Entropy of multiple bonds with restricted valence on the square lattice

Each edge of the infinite square lattice has a bond order from 0 to 3, and the four orders at a vertex must sum to 0, 1, 2, 3, 4, 5 or 6. All such assignments have weight 1. Bound κ = lim Z^(1/N), where Z sums these weights on a rectangle of N vertices, with the outgoing edges free. The entropy per vertex is ln κ.

Bounds are rounded outwards (lower ones down, upper ones up), and the gaps between them come from the printed numbers.

Let λₙ and μₙ be the growth factors of Z per row on an open strip and on a cylinder, with rows of n vertices. Building Z column by column instead uses a matrix S that is symmetric, because the weights are mirror symmetric. Rayleigh's principle for S, with half of a strip as trial vector, gives κ^(n−m) ≥ λₙ/λₘ for even m < n, and tr Sⁿ gives κⁿ ≤ μₙ for even n (Calkin–Wilf).

Each growth factor is the top eigenvalue of a transfer matrix T, in which a row stands for the n edges that lead to the next. Rows equivalent under spatial symmetry form one class. Entry (i, j) sums the weights of all rows of class j that can follow one of class i. Rows that are forbidden, or that nothing can follow, are left out.

With no vertices a row is one free edge, so λ₀ = 4.
Strip of 1, on 0, 1, 2, 3: T = [16 15 13 10; 15 13 10 6; 13 10 6 3; 10 6 3 1] maps (45, 38, 29, 19) to (1857, 1573, 1196, 784), so 1196/29 ≤ λ₁ ≤ 1573/38. Numerically, λ₁ ≈ 41.302.
Strip of 2, on 00, 01, 02, 03, 11, 12, 13, 22, 23, 33: T = [64 120 104 80 57 100 78 45 72 30; 60 109 90 63 50 84 60 36 53 20; 52 90 69 48 39 60 42 23 32 11; 40 63 48 34 24 35 24 12 15 4; 57 100 78 48 45 72 46 30 40 14; 50 84 60 35 36 53 32 20 25 8; 39 60 42 24 23 32 18 11 12 3; 45 72 46 24 30 40 22 14 16 5; 36 53 32 15 20 25 12 8 8 2; 30 40 22 8 14 16 6 5 4 1] maps (55, 47, 36, 24, 41, 32, 22, 26, 18, 13) to (24933, 21383, 16486, 10971, 18638, 14648, 9957, 11802, 8245, 5947), so 9957/22 ≤ λ₂ ≤ 8245/18. Numerically, λ₂ ≈ 455.53.
Cylinder of 2, joined both ways round, on 00, 01, 02, 03, 11, 12, 13, 22, 23, 33: T = [16 30 26 20 15 26 20 13 20 10; 15 28 23 16 13 23 16 10 16 6; 13 23 19 13 10 16 13 6 9 3; 10 16 13 11 6 9 7 3 4 1; 15 26 20 12 13 20 12 10 12 6; 13 23 16 9 10 16 9 6 9 3; 10 16 13 7 6 9 7 3 4 1; 13 20 12 6 10 12 6 6 6 3; 10 16 9 4 6 9 4 3 4 1; 10 12 6 2 6 6 2 3 2 1] maps (49, 43, 33, 22, 38, 31, 21, 26, 19, 15) to (6036, 5247, 4060, 2672, 4721, 3789, 2584, 3218, 2323, 1835), so 2672/22 ≤ μ₂ ≤ 4721/38. Numerically, μ₂ ≈ 122.71.

Each eigenvalue lies between a Rayleigh quotient and the largest ratio (Tv)ᵢ/vᵢ of a positive vector (Collatz–Wielandt), and what follows uses those enclosures unrounded, or the exact values. The table takes the best m, and gives the least gap so far in ln κ over the entropy, Δ ≈ 2.39 per vertex. The time at n = 5 includes finding μ₅.
n | m | κ ≥ | κ ≤ | gap/Δ | time
1 | 0 | 10.3253 | – | – | <0.01 s
2 | 0 | 10.6715 | 11.0776 | 1.6% | <0.01 s
3 | 2 | 10.9522 | – | 0.48% | <0.01 s
4 | 2 | 10.9563 | 10.9612 | 0.019% | 0.01 s
5 | 4 | 10.9596 | – | 0.0061% | 0.05 s
6 | 4 | 10.959654 | 10.959719 | 0.00025% | 0.2 s
7 | 6 | 10.959691 | – | 0.00011% | 0.2 s
8 | 6 | 10.95969170 | 10.95969272 | 3.9×10⁻⁶% | 4 s
9 | 8 | 10.95969212 | – | 2.3×10⁻⁶% | 5 s

Parity matters here: λ₂/λ₁ = 11.029 exceeds κ and μ₃^(1/3) = 10.948 is below κ. The trial vector may also weight the states 0, 1, 2, 3 along each side of the strip: (6, 5, 4, 3) lifts √(λ₂/λ₀) from 10.6715 to 10.9509, and (4, 4, 3, 2) lifts √(λ₄/λ₂) from 10.9563763 to 10.9596904.

Altogether 10.95969212 ≤ κ ≤ 10.95969272, so 2.394224189 ≤ ln κ ≤ 2.394224245. With activities exp(∓0.001/2) for state 3, μ₈ gives κ ≤ 10.95859075 and κ ≤ 10.96079516. By convexity, with κ ≥ 10.95969212, its share ρ of the edges obeys 0.10049 ≤ ρ ≤ 0.10065.